Moment hierarchy for the spin-1/2 XY model in a field on the bond-decorated triakis triangular lattice, J = (1, 1, 1), h = 0.6

Spins 1/2 with Pauli matrices X, Y, Z sit on the infinite triakis triangular lattice with an extra site on every bond. Its 2D cell has twelve sites (A, B1, B2, C1 to C3, D1 to D6), and C1(0,−1) is C1 shifted by (0,−1) cells. Each cell's 18 bonds form three symmetry classes:
class 1, J₁ = 1: A–C1, A–C1(0,−1), A–C2, A–C2(1,0), A–C3, A–C3(−1,1) (making a connected net)
class 2, J₂ = 1: A–D1, A–D2, A–D3, A–D4, A–D5, A–D6(−1,0) (making six-arm stars)
class 3, J₃ = 1: B1–D1, B1–D2(0,1), B1–D6, B2–D3, B2–D4(0,−1), B2–D5(−1,0) (making three-arm stars)
H = Σ J (XᵢXⱼ + YᵢYⱼ) − h Σ Zᵢ counts each bond once, with h = 0.6. Bound the ground-state energy per site, e.

Bounds and proved ranges are rounded outwards (lower ends down, upper ends up). Gaps and percentages come from the printed numbers.

Let t₁, t₂, t₃ be the means of ⟨XX + YY⟩ over each class and m(A), m(B), m(C), m(D) those of ⟨Z⟩ over each letter's sites. Then e = 0.5 t₁ + 0.5 t₂ + 0.5 t₃ − 0.05 m(A) − 0.1 m(B) − 0.15 m(C) − 0.3 m(D). Averaged over spin rotations about z, a bond has ⟨XX⟩ = ⟨YY⟩ = t/2. Squares give a first bound. Products are symmetrized, so that anticommuting strings cancel, and a string outside H is bounded by ±1.
Call A site 0 and C1, C2, C3, C1(0,−1), C2(1,0), C3(−1,1), D1, D2, D3, D4, D5, D6(−1,0) sites 1 to 12, with T₁ = X₀X₁+X₀X₂+X₀X₃+X₀X₄+X₀X₅+X₀X₆+Y₀Y₁+Y₀Y₂+Y₀Y₃+Y₀Y₄+Y₀Y₅+Y₀Y₆, T₂ = X₀X₇+X₀X₈+X₀X₉+X₀X₁₀+X₀X₁₁+X₀X₁₂+Y₀Y₇+Y₀Y₈+Y₀Y₉+Y₀Y₁₀+Y₀Y₁₁+Y₀Y₁₂ and T₃ = Z₀. For V = 17.5 + T₁ + T₂ − 0.8 T₃,
  0 ≤ V² = 306.25 + 35T₁ + 35T₂ − 28T₃ + T₁² + 2T₁T₂ − 1.6 T₁T₃ + T₂² − 1.6 T₂T₃ + 0.64 T₃².
On average T₁ = 6t₁, T₂ = 6t₂, T₃ = m(A), T₁² ≤ 84, T₁T₂ ≤ 72, T₁T₃ = 0, T₂² ≤ 84, T₂T₃ = 0 and T₃² = 1, so 210t₁ + 210t₂ − 28m(A) ≥ −618.89.
Call B1 site 0 and D1, D6, D2(0,1) sites 1 to 3, with T₁ = X₀X₁+X₀X₂+X₀X₃+Y₀Y₁+Y₀Y₂+Y₀Y₃ and T₂ = Z₀. For V = 5 + T₁ − T₂,
  0 ≤ V² = 25 + 10T₁ − 10T₂ + T₁² − 2T₁T₂ + T₂².
On average T₁ = 3t₃, T₂ = m(B), T₁² ≤ 24, T₁T₂ = 0 and T₂² = 1, so 30t₃ − 10m(B) ≥ −50.
Call C1 site 0 and A, A(0,1) sites 1 to 2, with T₁ = X₀X₁+X₀X₂+Y₀Y₁+Y₀Y₂ and T₂ = Z₀. For V = −1.9 − 0.5 T₁ + T₂,
  0 ≤ V² = 3.61 + 1.9 T₁ − 3.8 T₂ + 0.25 T₁² − T₁T₂ + T₂².
On average T₁ = 2t₁, T₂ = m(C), T₁² ≤ 12, T₁T₂ = 0 and T₂² = 1, so 3.8 t₁ − 3.8 m(C) ≥ −7.61.
Call D1 site 0 and A, B1 sites 1 to 2, with T₁ = X₀X₁+Y₀Y₁, T₂ = X₀X₂+Y₀Y₂ and T₃ = Z₀. For V = −2.2 − 0.5 T₁ − 0.6 T₂ + T₃,
  0 ≤ V² = 4.84 + 2.2 T₁ + 2.64 T₂ − 4.4 T₃ + 0.25 T₁² + 0.6 T₁T₂ − T₁T₃ + 0.36 T₂² − 1.2 T₂T₃ + T₃².
On average T₁ = t₂, T₂ = t₃, T₃ = m(D), T₁² ≤ 4, T₁T₂ ≤ 2, T₁T₃ = 0, T₂² ≤ 4, T₂T₃ = 0 and T₃² = 1, so 2.2 t₂ + 2.64 t₃ − 4.4 m(D) ≥ −9.48.
Multiplying by 0.001667, 0.01, 3/76 and 3/44 and adding gives e ≥ −2.47845 + R, with the remainder R = −0.00007 t₁ − 0.00007 t₂ + 0.02 t₃ − 0.00333 m(A) (rounded away from zero). Since t₁ ≤ 2, t₂ ≤ 2, t₃ ≥ −2 and m(A) ≤ 1, R ≥ −0.04361. So e ≥ −2.5221.

Any state bounds e from above. These repeat a unit along the given cell vectors, perhaps with commuting or disjoint gates on top, so that interval arithmetic can evaluate them on the infinite lattice.
optimized unit | repeated by | e ≤
twelve unentangled spins | (1,0) (0,1) | −1.5776
twelve spins with 18 commuting gates exp(−iθSᶻSᶻ), one a bond, in local axes | (1,0) (0,1) | −1.6918
one 16-site and two 4-site clusters | (1,0) (1,−2) | −1.6684
one 12-site cluster joined by one 4-site and one 3-site gate | (1,0) (0,1) | −1.6879

The matrix ⟨P†Q⟩ over any list of operators is positive semidefinite in every state. A ground state averaged over symmetries keeps its energy, so entries can be equated under translations and 12 point operations, and many vanish or coincide by spin symmetries and time reversal. Optimizing over the remaining entries, or moments, is a semidefinite program, whose dual certificate is verified in interval arithmetic. Lists are centred on A, B1, C1 and D1, with 1 included, and reach is the sum of an operator's sites' distances from the centre, in bonds. For example, with A, C1, D1, C2 as sites 0 to 3, the matrix's real part includes
P \ Q | X₀ | X₁ | X₂ | iZ₀Y₂ | iZ₀Y₃
X₀ | 1 | (1/2)t₁ | (1/2)t₂ | (1/2)t₂ | (1/2)t₁
X₁ | (1/2)t₁ | 1 | ⟨X₁X₂⟩ | 0 | 0
X₂ | (1/2)t₂ | ⟨X₁X₂⟩ | 1 | −⟨Z₀Z₂⟩ | 0
iZ₀Y₂ | (1/2)t₂ | 0 | −⟨Z₀Z₂⟩ | 1 | ⟨Y₂Y₃⟩
iZ₀Y₃ | (1/2)t₁ | 0 | 0 | ⟨Y₂Y₃⟩ | 1

rung | operators added (how many at each centre) | moments | e ≥ | relative gap to −1.6918 | seconds
1 | X, Y, Z to reach 1 (39+12+9+9); H's own bond strings to reach 1 (24+6+4+4) | 50 | −2.1256 | 26% | <0.1
2 | X, Y, Z to reach 3 (255+111+129+81); H's own bond strings to reach 3 (48+12+48+30) | 637 | −2.1256 | 26% | 1
3 | other Pauli strings on bonds to reach 1 (84+21+14+14) | 987 | −1.7708 | 4.7% | 2
4 | X, Y, Z to reach 4 (345+174+363+255); H's own bond strings to reach 7 (288+132+300+204); other Pauli strings on bonds to reach 3 (168+42+168+105) | 3998 | −1.7593 | 4.0% | 52

Starting from rung 3's −1.7708, each group of operators is either dropped or extended by one shell, and the extensions' gains were used to choose rung 4:
operators | e ≥ if dropped | next reach (how many) | moments | e ≥ if extended
X, Y, Z | −1.8478 | 4 (345+174+363+255) | 1602 | −1.7684
H's own bond strings | −1.7770 | 5 (204+78+92+56) | 1545 | −1.7675
other Pauli strings on bonds | −2.1256 | 3 (168+42+168+105) | 1745 | −1.7623
Dropping other Pauli strings on bonds costs most, 0.3548 or 449% of that rung's gap. Of the extensions that were run, that of other Pauli strings on bonds gains most, 0.0085 or 11% of that rung's gap.

Rung 4 raises the −2.5221 worked out above to −1.7593, with a separate certificate that isn't printed. So −1.7593 ≤ e ≤ −1.6918, which is 0.1142 to 0.1817 below the unentangled state's −1.5776. Minimizing and maximizing a mean under rung 3 and e ≤ −1.6918 bounds it too.
symmetry-averaged mean | rung 4, uncertified | best trial state | proved range
t₁ | −1.032 | −1.001 | −1.136 to −0.697
t₂ | −0.986 | −0.955 | −1.133 to −0.693
t₃ | −1.215 | −1.157 | not run
m(A) | 0.001 | 0.025 | not run
m(B) | 0.084 | 0.093 | not run
m(C) | 0.309 | 0.293 | not run
m(D) | 0.293 | 0.270 | −0.114 to 0.627
XX on A–B1 (2 steps) | 0.385 | not run | 0.114 to 0.590
XX on A–A(1,0) (2 steps) | 0.414 | not run | 0.073 to 0.658
XX on A–D6 (3 steps) | −0.421 | not run | −0.597 to −0.171
XX on A–C1(−1,0) (3 steps) | −0.438 | not run | not run
XX on A–B1(1,−1) (4 steps) | 0.360 | not run | not run

At other values of h, rung 3 and a state with commuting gates, its repeating unit and angles chosen afresh for each row, give these bounds, beside some of the rung's uncertified means:
h | e ≥ | e ≤ | relative gap | m(A) | m(B) | m(C) | m(D) | XX on A–B1
0 | −1.6897 | −1.6231 | 4.1% | 0.00 | 0.00 | 0.00 | 0.00 | 0.35
0.2 | −1.6997 | −1.6308 | 4.2% | −0.01 | 0.02 | 0.13 | 0.12 | 0.36
0.4 | −1.7275 | −1.6539 | 4.5% | −0.01 | 0.05 | 0.24 | 0.23 | 0.37
0.8 | −1.8269 | −1.7440 | 4.8% | 0.01 | 0.13 | 0.40 | 0.38 | 0.40
1 | −1.8950 | −1.8099 | 4.7% | 0.02 | 0.19 | 0.47 | 0.44 | 0.41
1.4 | −2.0648 | −1.9807 | 4.2% | 0.05 | 0.32 | 0.59 | 0.55 | 0.44